A particle in a floor plan of 13 rectangles

· · A · · ·
· · B C D ·
· · E F G H
I J K L · ·
· M · · · ·

The columns are 4, 2, 2, 3, 3 and 3 wide, and the rows, from the top, 1, 2, 2, 2 and 3 high. Bound the lowest eigenvalue λ of the continuum −∇² in the lettered region, with ψ = 0 on its walls. Is the five-point finite-difference eigenvalue a bound here?

Bounds are rounded outwards (lower ones down, upper ones up). Gaps and percentages come from the printed bounds.

Enlarging the region lowers λ, so the enclosing 17×10 box gives λ ≥ π²(1/289 + 1/100) ≥ 0.1328. Rounding it into a disc of the same area 68 also lowers it (Faber–Krahn), so λ ≥ 2.4048²π/68 ≥ 0.2671. Along a wall-to-wall chord of length ℓ, the kinetic energy is at least π²/ℓ² per unit probability. Summed over the axis-parallel chords through a point, 1/ℓ² is 1/121 + 1/49 = 170/5929 in E and K; 1/64 + 1/49 = 113/3136 in B; 1/121 + 1/36 = 157/4356 in F and L; 1/64 + 1/36 = 25/576 in C; 1/121 + 1/25 = 146/3025 in J; 1/121 + 1/16 = 137/1936 in G; and no less in A, D, H, I and M. So λ ≥ 170π²/5929 ≥ 0.2829.

The inscribed 5×6 rectangle BCEFKL gives λ ≤ 61π²/900 ≤ 0.6690. A better trial state mixes the normalized ground states of two rectangles, each extended by zero: u₁ on BCEFKL (5×6, level 0.6690) and u₂ on BCDEFG (8×4, level 0.7711). Where they overlap, (∫uᵢuⱼ, ∫∇uᵢ·∇uⱼ) is (0.618, 0.265) for u₁u₂. These are rounded to the safe side, and ψ = 5u₁ + 3u₂ has ∫ψ² ≥ 52.54 and ∫|∇ψ|² ≤ 31.6149, so λ ≤ 0.6018.

Hersch's method gives each shared edge its own number p, and adds p∫ψ² over that edge to the energy on one side and −p∫ψ² on the other, which changes nothing in total. Each rectangle then separates into intervals with these Robin coefficients at their ends (∞ at walls), and λ is at least the lowest rectangle's level. The table gives each interval's two coefficients and its ground state, with rounded constants and coordinates measured within the rectangle, and adds up the exact levels, each rounded down.

rectangle | x ends: ground state | y ends: ground state | level ≥
A | (∞, ∞): sin(πx/2) | (−1.58, ∞): sinh(1.40(1−y)) | 2.467 − 1.956 = 0.511
B | (∞, −0.22): sin(0.613x) | (−0.26, 1.58): sin(0.361(2−y) + 0.22) | 0.375 + 0.130 = 0.505
C | (0.22, 0.27): cos(0.380x − 0.52) | (−0.23, ∞): sin(0.603(2−y)) | 0.144 + 0.363 = 0.507
D | (−0.27, ∞): sin(0.247(3−x)) | (−0.16, ∞): sin(0.668(2−y)) | 0.060 + 0.445 = 0.505
E | (∞, −0.26): sin(0.572x) | (0.13, 0.26): cos(0.424y − 0.30) | 0.327 + 0.179 = 0.506
F | (0.26, 0.53): cos(0.458x − 0.52) | (0.45, 0.23): cos(0.545y − 0.69) | 0.209 + 0.296 = 0.505
G | (−0.53, 1.4): sinh(0.507(3−x) + 0.38) | (∞, 0.16): sin(0.876y) | −0.257 + 0.766 = 0.509
H | (−1.4, ∞): sinh(1.40(3−x)) | (∞, ∞): sin(πy/2) | −1.959 + 2.467 = 0.508
I | (∞, −1.4): sinh(1.40x) | (∞, ∞): sin(πy/2) | −1.960 + 2.467 = 0.507
J | (1.4, −0.98): sinh(0.973x + 0.86) | (1.4, ∞): sin(1.21(2−y)) | −0.947 + 1.473 = 0.526
K | (0.98, −0.3): sin(0.178x + 0.18) | (∞, −0.13): sin(0.693y) | 0.031 + 0.479 = 0.510
L | (0.3, ∞): sin(0.665(3−x)) | (∞, −0.45): sin(0.271y) | 0.442 + 0.073 = 0.515
M | (∞, ∞): sin(πx/2) | (∞, −1.4): sinh(1.40y) | 2.467 − 1.959 = 0.508

Hence λ ≥ 0.505, set by B, D and F. Subdividing tightens this. Each row below uses the optimal p on its grid for the lower bound, and Rayleigh–Ritz with piecewise biquadratic functions for the upper one. Graded parts grow as 1:3:5:… from both ends.

parts per side | numbers p | functions | lower | upper | gap/upper | time
1 | 15 | 31 | 0.508 | 0.546 | 7.0% | 10 ms
2 equal | 82 | 165 | 0.521 | 0.541 | 3.7% | 20 ms
4 equal | 372 | 745 | 0.5295 | 0.5387 | 1.7% | 50 ms
8 equal | 1576 | 3153 | 0.5339 | 0.5381 | 0.78% | 0.2 s
8 graded | 1576 | 3153 | 0.5356 | 0.5377 | 0.39% | 0.2 s
16 graded | 6480 | 12961 | 0.53700 | 0.53759 | 0.11% | 0.8 s

The certificate's 0.505 closes 87% of the gap between the chords' 0.2829 and the upper bound 0.53759.

On a box, the five-point Laplacian always underestimates λ. On this region it gives, in floating point:

spacing | inner points | eigenvalue | verdict
1/2 | 219 | 0.54286 | too high
1/3 | 532 | 0.54122 | too high
1/4 | 981 | 0.54027 | too high
1/6 | 2287 | 0.53928 | too high
1/8 | 4137 | 0.53879 | too high
1/12 | 9469 | 0.53831 | too high

So it is not a lower bound here.